11 repelling beads joined by 14 springs

Classical beads a to k move in three dimensions. Each of the springs ab, af, bc, bg, bk, cd, ch, ci, de, dg, dj, ef, gh, gi has the energy r²/2, and each of the 55 pairs of beads adds 1/r, r being their distance. Springs can cross. Enclose the lowest energy E₀.

Bounds are rounded outwards (lower ones down, upper ones up), the best c down, and energies in other dimensions up. Unless stated otherwise, gaps come from the printed bounds.

For any w > 0, 1/r ≥ m(w) − wr²/2 with m = (3/2)w^(1/3), and equality at w = 1/r³. Giving each pair a weight w leaves Σ m(w) plus a quadratic form in the positions, with the matrix Ω = L − L(w), where L is the springs' graph Laplacian and L(w) that of the weights. So Ω ⪰ 0 proves E₀ ≥ Σ m(w).

Equal weights. The degrees are 2, 4, 4, 4, 2, 2, 4, 2, 2, 1, 1, and det(λ − L) = λ(λ − 2)(λ − 4)(λ³ − 7λ² + 12λ − 5)(λ⁵ − 15λ⁴ + 78λ³ − 171λ² + 150λ − 44). Its lowest nonzero root, 0.6228, must cover the eigenvalue 11w of L(w), so w = 0.05661 (rounded down) and E₀ ≥ 31.67.

Paths. There are 14, 20, 16, 5 pairs at graph distances D = 1, 2, 3, 4. Try w = c/D³. By Cauchy–Schwarz a pair's r² is at most D times the sum of r² along a shortest path, so it loads each spring there by c/D², shared equally among such paths. The loads, divided by c, are
ab de: 1 + 4/4 + 5/9 + 2/16 = 2.6806
bc bg cd dg: 1 + (15/4)/4 + (25/6)/9 + (5/3)/16 = 2.5046
bk dj: 1 + 3/4 + 4/9 + 2/16 = 2.3194
af ef: 1 + 2/4 + (8/3)/9 + (5/3)/16 = 1.9005
ch ci gh gi: 1 + (7/4)/4 + 2/9 + (1/2)/16 = 1.691
Loads up to 1 keep Ω ⪰ 0, so c ≈ 0.3731. The unrounded c gives m ≈ 1.0798, 0.5399, 0.3599, 0.2700 and E₀ ≥ 33.02. Testing Ω directly allows c = 0.5052, for 36.53.

Free weights. E is convex in the Gram matrix of the beads, so its minimum in 10 dimensions is easy to find, and its unrounded distances give the best w, here rounded down.
pairs | D | r | w | m | r in 3D
ab de | 1 | 1.510 | 0.29 | 0.9929 | 1.51
af ef | 1 | 1.258 | 0.502 | 1.1921 | 1.25
bc bg cd dg | 1 | 1.466 | 0.317 | 1.0228 | 1.43–1.52
bk dj | 1 | 1.374 | 0.385 | 1.0912 | 1.38
ch ci gh gi | 1 | 1.213 | 0.56 | 1.2364 | 1.17–1.26
ac ag ce eg | 2 | 2.600 | 0.0569 | 0.5769 | 2.61–2.66
ae | 2 | 2.034 | 0.118 | 0.7357 | 2.00
ak ej | 2 | 2.158 | 0.0994 | 0.6948 | 2.10
bd | 2 | 2.196 | 0.0943 | 0.6828 | 2.14
bf df | 2 | 2.501 | 0.0639 | 0.5997 | 2.49
bh bi dh di | 2 | 2.101 | 0.107 | 0.7121 | 1.83–2.47
cg | 2 | 1.002 | 0.993 | 1.4965 | 0.99
cj ck gj gk | 2 | 2.627 | 0.0551 | 0.5708 | 2.58–2.71
hi | 2 | 1.565 | 0.26 | 0.9574 | 1.35
ad be | 3 | 2.598 | 0.057 | 0.5773 | 2.56
ah ai eh ei | 3 | 3.373 | 0.026 | 0.4444 | 3.30–3.67
bj dk | 3 | 3.569 | 0.0219 | 0.4197 | 3.52
cf fg | 3 | 3.119 | 0.0329 | 0.4806 | 3.18
fj fk | 3 | 3.399 | 0.0254 | 0.4409 | 3.34
hj hk ij ik | 3 | 3.005 | 0.0368 | 0.4989 | 2.52–3.56
aj ek | 4 | 3.835 | 0.0177 | 0.3909 | 3.77
fh fi | 4 | 3.937 | 0.0163 | 0.3803 | 4.08
jk | 4 | 4.939 | 0.00829 | 0.3036 | 4.90
Ω has the diagonal 0.75, 2.24, 0.996, 2.24, 0.75, 0.719, 0.996, 0.264, 0.264, 0.259, 0.259, and exact elimination finds only the positive pivots 0.750, 1.57, 0.739, 1.69, 0.455, 0.02, 0.006, 0.004, 0.004, 0.0008. So E₀ ≥ 38.94. Weights of 14 digits (0.01 s) give 38.97, and with the best of 150 descents in 3D,
38.97 ≤ E₀ ≤ 39.15.

Relative to the upper bound, the gap is 19% with equal weights, 16% with paths, 6.7% with the best c and 0.46% with free weights. The relaxed optimum spans 4 dimensions (numerically), with Σx² = 16.7, 16.2, 1.23, 0.502 along its principal axes. The trial has Σx² = 17.4, 17.1, 0.565. Of the gap, from unrounded values, 1.8% is the quadratic form Ω, and the tangents lose 98.2%, led by the rows of bh (38.1%), hj (34.2%) and hi (11.3%). The best energies found in 1D (51.61) and in 2D (39.62) obey the same bound.